Two charged anyons with statistics parameter 3/4 in a trap, between two solvable couplings

Two anyons in a plane gain the phase exp(iπα), α = 3/4, on exchange, and their wavefunction vanishes at contact. They have H = ½(p₁² + p₂² + r₁² + r₂²) + V in oscillator units, with V = 3/r at distance r. E is the lowest level with relative angular momentum α and an unexcited centre of mass.

Bounds are rounded outwards (lower ones down, upper ones up), and λ's fraction of the way between the solvable couplings is rounded down. Relative errors come from the printed numbers.

Write the state as f(r) times the free r^(3/4) exp(−r²/4). On f, H = 11/4 + K + V, and means ⟨…⟩ have the weight r^(5/2) exp(−r²/2). Here Krᵏ = k rᵏ − k(k + 3/2) rᵏ⁻². With V = λ/r and ε = E − 11/4, f = Σcₖrᵏ needs k(k + 3/2)cₖ = λcₖ₋₁ + (k − 2 − ε)cₖ₋₂, with c₀ = 1.

To end at degree 1 the series needs ε = 1, and then c₁ = (2/5)λ and c₂ = −1/7 + (2/35)λ². The largest zero of c₂, λ² = 5/2, λ ≈ 1.58114, gives the nodeless ground state f ≈ 1 + 0.6325r.

To end at degree 2 the series needs ε = 2, and then c₁ = (2/5)λ, c₂ = −2/7 + (2/35)λ² and c₃ = −(16/315)λ + (4/945)λ³. The largest zero of c₃, λ² = 12, λ ≈ 3.46410, gives likewise f ≈ 1 + 1.386r + 0.4000r².

ε(λ) is concave, being a minimum of linear functions, and λ = 3 lies at least 0.75352 of the way from 1.58114 to 3.46410, so ε ≥ 1 + 0.75352 ≥ 1.753. The two exact states, used as trial states, give the tangents 1 + 1.41886 × 0.57752 ≤ 1.8195 and 2 − 0.4641 × 0.49195 ≤ 1.7717, whose slopes are their means of 1/r. The chord can be rescaled. Give the first problem 0.26 of the relative kinetic energy and 0.197 of the trap, and the second the rest. They use 1.58114(0.26³ × 0.197)^¼ + 3.46410(0.74³ × 0.803)^¼ ≈ 2.9999 of λ, so ε ≥ (11/4)√(0.26 × 0.197) + (15/4)√(0.74 × 0.803) − 7/4 ≥ 1.7630.

At λ = 3 itself, take ε = 1.684, the best from a scan, and stop at degree 2, working with exact coefficients and rounding only for display:
f ≈ 1 + 1.2r + 0.27371r²
(K + V − 1.684)f ≈ 0.0003429r + 0.08649r².
Both are positive, so Barta gives ε ≥ 1.684.

⟨Krᵏ⟩ = 0 and ⟨r⟩ = μ = √2 Γ(9/4)/Γ(7/4) ≈ 1.743416 give ⟨r²⟩ = 7/2, ⟨r³⟩ = (9/2)μ and ⟨r⁴⟩ = 77/4. So Barta's unrounded f has ⟨f²⟩ ≈ 18.736, mean 1.684 + 0.0840903 and variance 0.0006400. The series ends at degree 3 with one change of sign at λ ≈ 1.784, where the second level is therefore at least 3, and it rises with λ, so Temple subtracts 0.0006400/(3 − 1.7680903).

Against the estimate ε ≈ 1.76775713 from 14 powers:
method | ε | relative error
chord | ≥ 1.753 | 0.83%
rescaled chord | ≥ 1.7630 | 0.27%
series of degree 2 | ≥ 1.684 | 4.7%
Temple | ≥ 1.76757 | 0.011%
better tangent | ≤ 1.7717 | 0.22%
mean of Barta's f | ≤ 1.76810 | 0.019%
Hence 4.51757 ≤ E ≤ 4.51810.